Ground state of 22 particles with the Riesz repulsion 1/r² on a spherical cap

22 identical classical particles lie on the part z ≥ −1/2 of the sphere ρ² + z² = 1 (ρ is the distance from the z axis). Each of the 231 pairs adds v = 1/r², with r the straight-line distance. Enclose the lowest energy E₀ over all configurations.

Bounds are rounded outwards (lower ones down, upper ones up). Gaps come from the printed bounds, and shares of the gap are rounded so that they add up.

The tangent in r² at r = 1.45 gives v ≥ 0.95124 − 0.22622r² (rounded outwards). All points lie in a ball of squared radius 1, so Σ_pairs r² ≤ 484, and E₀ ≥ 110.2. A regular 22-gon at ρ = 1 has the distances 0.285, 0.563, 0.831, 1.081, 1.31, 1.511, 1.683, 1.819, 1.919, 1.98, 2. Unrounded, they give v = 12.34, 3.150, 1.449, 0.8553, 0.5830, 0.4377, 0.3533, 0.3021, 0.2716, 0.2552, 0.2500, so E₀ ≤ 443.

The best of 600 numerical descents (point group Cs), with its particles grouped by place on the meridian, and with distances and energies from the unrounded positions:
particles | ρ | z | azimuths φ (°) | nearest r | Σv within
1 | 0.0004 | 1 | – | 0.726 | 0
5 | 0.68 | 0.73 to 0.74 | 37 108 180 252 323 | 0.69 to 0.71 | 10.87
8 | 0.98 to 0.99 | 0.11 to 0.2 | 0 45 89 136 180 224 271 315 | 0.69 to 0.76 | 21.49
8 | 0.866 | −0.5 | 22 68 113 157 203 247 292 338 | 0.65 to 0.66 | 28.01
Pairs between rows add 9.43 (1 with 2), 4.75 (1 with 3), 2.67 (1 with 4), 34.45 (2 with 3), 16.20 (2 with 4), 48.43 (3 with 4). The total, verified and rounded up, gives E₀ ≤ 176.30.

Let K(x, x′) = Σ_m K_m(s, s′) cos m(φ − φ′), s being the place on the meridian. If each K_m is a positive semidefinite form in a few functions of s, then Σ_ij K, with i = j included, is a sum of squares. Subtracting it and sharing the one-body terms among the pairs gives E₀ ≥ 231 min [v − 2K(x, x′) + W(x) + W(x′)] with W = −K(x, x)/21. With functions adapted to the trial configuration above, a semidefinite program picks K at sampled positions, and the minimum is then bounded rigorously on small cells that cover all positions. Its dual, the relaxed optimum, is a pair distribution that no configuration need have. The table gives its (uncertified) particle count and mean z in zones cut midway between the rows above. Gaps are relative to 22a|v′(a)| = 91.1, with a = 0.695 the median nearest distance.
functions for m = 0, 1, … | relaxed optimum | lower bound | gap | seconds
4 2 2 1 | 0.02 at 0.98, 5.03 at 0.84, 6.62 at 0.22, 10.33 at −0.5 | 143.7 | 36% | 4.3
5 3 3 2 1 1 | 1.31 at 0.97, 2.87 at 0.68, 7.48 at 0.38, 10.34 at −0.5 | 162.0 | 16% | 4.4
7 5 5 4 3 2 2 1 | 0.7 at 0.99, 4.58 at 0.76, 8 at 0.21, 8.72 at −0.5 | 174.18 | 2.3% | 4.7
9 8 7 6 6 5 4 4 3 2 1 | 0.99 at 1, 5.29 at 0.72, 7.8 at 0.15, 7.92 at −0.5 | 176.03 | 0.30% | 9.3
12 11 10 9 9 8 7 7 6 5 5 4 3 2 1 | 0.99 at 1, 5.2 at 0.72, 7.85 at 0.15, 7.96 at −0.5 | 176.13 | 0.19% | 18

A harmonic costs nothing on a thin ring where its own sum vanishes. On the trial's first row of 8, the unrounded angles give Σ_ij cos m(φ − φ′) = 4×10⁻⁵, 0.001, 0.03, 8×10⁻⁷, 0.08, 0.01, 0.001, 63.54, 0.004, 0.03, 0.41, 7×10⁻⁵, 0.53, 0.03 for m = 1 to 14. Of the best kernel's gap of 0.17 (with shares from unrounded values), 35% is the trial's Σ_ij K, led by m = 8 (10%), m = 5 (9%), m = 3 (7%) and m = 0 (5%). Passing from sampled positions to whole cells loses 47%, and the rest is pairs above the minimum.

The number n of particles with z > cos(π/3) ≈ 0.5 is 6 in the trial and 6.19 in the best kernel's relaxed optimum. Once n is fixed, pairs with two, one or no particles there can have separate minima. For n = 6 a new kernel gives 15 × 0.74272 + 96 × 0.76172 + 120 × 0.76572 ≥ 176.15. One more kernel is made for n = 0 to 5 together and one for n = 7 to 22 together (54 s in all), and each n takes the best bound from any kernel, the earlier ones included:
n | E, at least
0 to 3 | 177.10
4 | 176.80
5 | 176.45
6 | 176.15
7 | 176.25
8 | 176.64
9 to 22 | 177.03
Bounds above 176.30 rule out all but n = 6 and 7 for a ground state. In all, 176.15 ≤ E₀ ≤ 176.30, a gap of 0.16% against the tangent's 73%.